Cutting triphenylene into fragments: lower bounds in the Hubbard model

The molecule is C₁₈H₁₂, with the SMILES c1ccc2c(c1)c1ccccc1c1ccccc21. Its 18 carbons, numbered in that order, have one π orbital each, and the 21 bonds are 1–2–3–4–5–6, 7–8–…–18, 1–6, 4–18, 5–7, 7–12 and 13–18. The Hamiltonian is H = −t Σ hᵢⱼ + U Σ nᵢ↑nᵢ↓, where hᵢⱼ = Σσ (c†ᵢσ cⱼσ + h.c.) hops along a bond. Here t = 1 and U = 4, so energies are in units of t.

We bound E₀, the lowest energy of this finite lattice model with 18 π electrons, using interacting pieces of at most six atoms.

Bounds are rounded outwards (lower ones down, upper ones up, after a tiny safety margin that can shift even round values), unless marked “about”. Gaps and percentages come from the printed numbers.

From above, the best determinant found, which breaks spin symmetry with |n↑ − n↓| up to 0.77, gives −9.693 and a matrix-product state of bond dimension 200 gives E₀ ≤ −11.828, with a hopping energy of −20.4. For a lower bound, put xᵢ = nᵢ − 1 and qᵢ = xᵢ²/2. Since Σxᵢ = 0, the on-site terms equal 4Σqᵢ. If H is cut into pieces, E₀ is at least the sum of their lowest eigenvalues, each taken over all electron numbers N and spins S (Anderson's bound).

Start with the hexagons. Each term is shared equally among those of the four pieces that contain it. Like pieces share a row.

piece | how many | N, S | energy ≥
−(h₁₂ + h₁₆ + h₂₃ + h₃₄ + h₅₆) − (1/2)h₄₅ + 4(q₁ + q₂ + q₃ + q₆) + 2(q₄ + q₅) | 3 | 6, 0 | −3.688
−(1/2)(h₄₅ + h₇,₁₂ + h₁₃,₁₈) − (h₄,₁₈ + h₅₇ + h₁₂,₁₃) + 2(q₄ + q₅ + q₇ + q₁₂ + q₁₃ + q₁₈) | 1 | 6, 0 | −4.060

So E₀ ≥ −3×3.688 − 4.060 = −15.124. The pieces' ground states disagree: ⟨h₄₅⟩ is 0.52 in {4, 5, 7, 12, 13, 18} but 0.77 in {1, 2, 3, 4, 5, 6} (the symmetry-averaged trial state has 0.92), and ⟨q₄⟩ is 0.130 in {1, 2, 3, 4, 5, 6} but 0.152 in {4, 5, 7, 12, 13, 18} (the trial state has 0.132). Moving a little of a term to the piece where it contributes the higher energy raises the sum.

The next table tunes the shares, then adds a free-electron piece that spans the whole graph (its minimum is −Σ|one-electron levels|), and then lets overlapping pieces trade terms Sᵢ·Sⱼ, xᵢxⱼ and longer hops that cancel in the sum.

pieces | how many | atoms in each | equal | tuned | free piece | trades | gap/hopping energy | seconds
bonds | 21 | 2 | −27.78 | −27.70 | −21.00 | −21.00 | 45% | 0.6
stars (an atom and its neighbours) | 18 | 3–4 | −16.57 | −14.52 | −14.52 | −14.50 | 13% | 0.8
connected triples | 30 | 3 | −18.19 | −16.63 | −16.20 | −16.18 | 21% | 1.1
hexagons | 4 | 6 | −15.13 | −15.03 | −14.69 | −14.64 | 14% | 3.4
connected sets of four | 51 | 4 | −18.18 | −14.12 | −14.12 | −13.63 | 8.8% | 6.7
bonds with all their neighbours | 21 | 4–6 | −16.25 | −13.83 | −13.83 | −13.29 | 7.2% | 15

For the bonds with all their neighbours, the three steps remove 55%, 0% and 12% of the equal shares' gap. The stars end above the hexagons, although the latter have up to six atoms. Without the free piece, the tuned bonds do worse than simply dropping U, which gives about −25.27.

Here is a whole certificate on the bonds with all their neighbours, with the shares from the column “tuned” rounded. Copies are images under the symmetries of H. A piece's slack is its mean in the symmetry-averaged trial state less its bound.

piece | copies | N, S | energy ≥ | slack
−0.5h₁₂ − 0.8h₂₃ − 0.2h₃₄ + 0.65q₁ + 3.05q₂ + 2.3q₃ − 0.2q₄ | 6 | 3, 1/2 or 5, 1/2 | −1.065 | 0.141
0.05(q₁ + q₂) | 3 | 2, 0 or 2, 1 | −0.001 | 0.012
−0.2(h₁₆ + h₄₅ + h₅₇) − 0.4h₅₆ + 0.25q₁ + 0.05(q₄ + q₇) + 1.4(q₅ + q₆) | 6 | 5, 1/2 | −0.660 | 0.100
−0.2(h₃₄ + h₅₆) − 0.3h₄₅ − 0.15(h₄,₁₈ + h₅₇) + 0.15(q₃ + q₆) + 1.35(q₄ + q₅) | 3 | 6, 0 | −0.607 | 0.114
−0.2(h₃₄ + h₁₇,₁₈) − 0.15(h₄₅ + h₁₃,₁₈) − 0.3h₄,₁₈ + 0.15(q₃ + q₁₇) + 1.35(q₄ + q₁₈) | 3 | 6, 0 | −0.607 | 0.114

So E₀ ≥ −6×1.065 − 3×0.001 − 6×0.660 − 3×0.607 − 3×0.607 = −13.995. The slacks of all copies add up to 2.166, which is this certificate's gap up to rounding, and 39% of that lies in the piece on {1, 2, 3, 4} and its images. The best entry in the table of all the cuts gives −13.29 ≤ E₀ ≤ −11.828.